Bounds from concavity in the extended Hubbard model on a chain with triangles, hexagons and five sites per cell at n = 17/10

Spin-½ electrons move on an infinite one-dimensional lattice with sites A, B, C, D and E in each cell. Each cell's bonds, with the far end's cell offset in brackets, are of four types:
  α: A–B, B–C
  β: A–C
  γ: B–D, B–E
  δ: C–D(1), E–A(1)
Coordination numbers are 3 for A and C, 4 for B, and 2 for D and E.

  H = Σ_bonds [−t T_ij + V n_i n_j] + Σ_sites U d_i,

with T_ij = Σ_σ (c†_iσ c_jσ + h.c.), n_i = n_i↑ + n_i↓ and d_i = n_i↑ n_i↓. Here t = 1, V = 1 and U = 8. There are n = 17/10 electrons per site, or 17/2 per cell, and e is the ground-state energy per site. What do energy bounds at other values of U prove about w = ⟨∂H/∂U⟩ per site, in any ground state at U = 8?

Bounds on e and w are rounded outwards (lower ones down, upper ones up), and a tiny safety margin can shift even round values. Gaps come from the printed numbers.

Here w = 0.4⟨d_i on A and C⟩ + 0.2⟨d_i on B⟩ + 0.4⟨d_i on D and E⟩, averaged over equivalent terms. The ground state at U = 8 is a trial state at any other U, so e(U) ≤ e(8) + (U − 8)w. A lower bound at a larger U therefore limits w from below, and one at a smaller U from above.

Lower bounds come from Anderson's argument. In a symmetry-averaged state equivalent terms have equal means, so one cell of H − μ Σ n_i has the same mean as any cluster operator h with the same total coefficient for each type of term. That mean is at least the lowest level of h over all particle numbers, or the sum of these if several clusters share h. The equivalent sites are A ~ C and D ~ E. The coefficients are optimized on the sites A0 B0 C0 D0 (I) and A0 B0 C0 D1 (II), and then on C0 E0 A1 B1 C1 D1 E1 D2, there with T_ij and S_i·S_j allowed on further pairs (S_i the spin at i), in 20 s a point. Sites are named by position, so B1 is site B of cell 1. Upper bounds are from matrix-product states of bond dimension up to 56. The gap between the two is given relative to the energy that the upper bound gains over uncorrelated sites, filled at random so as to minimize just the on-site terms.

At U = 8, with sites numbered from 1 as listed, the coefficients on four sites, at μ = 14.84, round to
  h on I = −1.36(T_12 + T_23)/2 − 0.43 T_13 − 2 T_24 + 7.89(d_1 + d_3)/2 + 4.4 d_2 + 8.03 d_4 + 2.02(n_1 n_2 + n_2 n_3)/2 + 0.95 n_1 n_3 + 2 n_2 n_4 − 14.84(n_1 + n_3)/2 − 11.09 n_2 − 14.89 n_4.
  h on II = −0.32 T_12 − 0.32 T_23 − 0.57 T_13 − 2 T_34 + 5.37 d_1 + 2.74 d_3 + 3.6 d_2 + 7.97 d_4 − 0.02 n_2 n_3 + 0.05 n_1 n_3 + 2 n_3 n_4 − 6.04 n_1 − 8.8 n_3 − 3.75 n_2 − 14.79 n_4.
With 0, 1, 2, … electrons the lowest levels are about 0.00, −15.77, −26.79, −33.91, −39.64, −42.84, −43.916, −43.916, −41.44 on I; 0.00, −15.40, −24.93, −31.02, −35.03, −38.10, −38.948, −38.956, −38.960 on II. The proved minima give e ≥ [−43.9163 − 38.9601 + 14.84 × 8.5]/5 ≥ 8.6527. A separate certificate, not shown, has less rounded coefficients, and its own minima over all particle numbers give 8.6547.

At U = 16, the coefficients on four sites, at μ = 22.84, round to
  h on I = −1.2(T_12 + T_23)/2 − 0.29 T_13 − 2 T_24 + 16.12(d_1 + d_3)/2 + 6.4 d_2 + 15.99 d_4 + 2.02(n_1 n_2 + n_2 n_3)/2 + 0.94 n_1 n_3 + 2 n_2 n_4 − 22.74(n_1 + n_3)/2 − 13.05 n_2 − 22.85 n_4.
  h on II = −0.4 T_12 − 0.4 T_23 − 0.71 T_13 − 2 T_34 + 9.29 d_1 + 6.59 d_3 + 9.6 d_2 + 16.01 d_4 − 0.02 n_2 n_3 + 0.06 n_1 n_3 + 2 n_3 n_4 − 10.12 n_1 − 12.82 n_3 − 9.79 n_2 − 22.83 n_4.
The levels are about 0.00, −23.24, −36.19, −46.78, −56.10, −60.15, −61.409, −61.402, −58.93 on I; 0.00, −23.22, −35.76, −46.01, −55.55, −60.31, −61.457, −61.467, −61.470 on II. The proved minima give e ≥ [−61.4088 − 61.4701 + 22.84 × 8.5]/5 ≥ 14.2522. A separate certificate with less rounded coefficients gives 14.2547.

The table's other lower bounds, including all those on 8 sites, come from separate certificates that are not shown. Unless stated otherwise, what follows uses the better lower bound in each row.
U | lower bound, 4 sites | lower bound, 8 sites | upper bound | uncorrelated sites | gap
0 | 2.8968 | 2.9022 | – | – | –
2 | 4.4032 | 4.4235 | – | – | –
4 | 5.8547 | 5.9026 | 5.9321 | 6.8460 | 3.2%
6 | 7.2547 | 7.3356 | – | – | –
8 | 8.6547 | 8.7453 | 8.7639 | 9.6460 | 2.1%
12 | 11.4547 | 11.5519 | – | – | –
16 | 14.2547 | 14.3544 | 14.3696 | 15.2460 | 1.7%
24 | 19.8547 | 19.9565 | – | – | –
32 | 25.4547 | 25.5575 | – | – | –

The chords from U = 8 are:
  to 0: w ≤ (8.7639 − 2.9022)/8 ≤ 0.733
  to 2: w ≤ (8.7639 − 4.4235)/6 ≤ 0.724
  to 4: w ≤ (8.7639 − 5.9026)/4 ≤ 0.716
  to 6: w ≤ (8.7639 − 7.3356)/2 ≤ 0.715
  to 12: w ≥ (11.5519 − 8.7639)/4 ≥ 0.697
  to 16: w ≥ (14.3544 − 8.7639)/8 ≥ 0.698
  to 24: w ≥ (19.9565 − 8.7639)/16 ≥ 0.699
  to 32: w ≥ (25.5575 − 8.7639)/24 ≥ 0.699
So 0.699 ≤ w ≤ 0.715, from U = 32 and 6. The trial state has 0.702 (uncertified). With four sites the range is 0.695 to 0.727. The short chord to 12 is not the best, and over so small a step the gap 0.0186 amounts to 0.0047 in w.

At U = 4 the best chords go to 8 and 2: w ≥ (8.7453 − 5.9321)/4 ≥ 0.703 and w ≤ (5.9321 − 4.4235)/2 ≤ 0.755, against 0.724 in the trial state.
At U = 16 the best chords go to 32 and 8: w ≥ (25.5575 − 14.3696)/16 ≥ 0.699 and w ≤ (14.3696 − 8.7453)/8 ≤ 0.704, against 0.700 in the trial state.
These two ranges overlap, so they do not prove that w changes at all. Concavity also fills in the table: e(10) is at least the average of 8.7453 and 11.5519, so at least 10.1486, and at most 8.7639 + 2 × (0.715) ≤ 10.1939.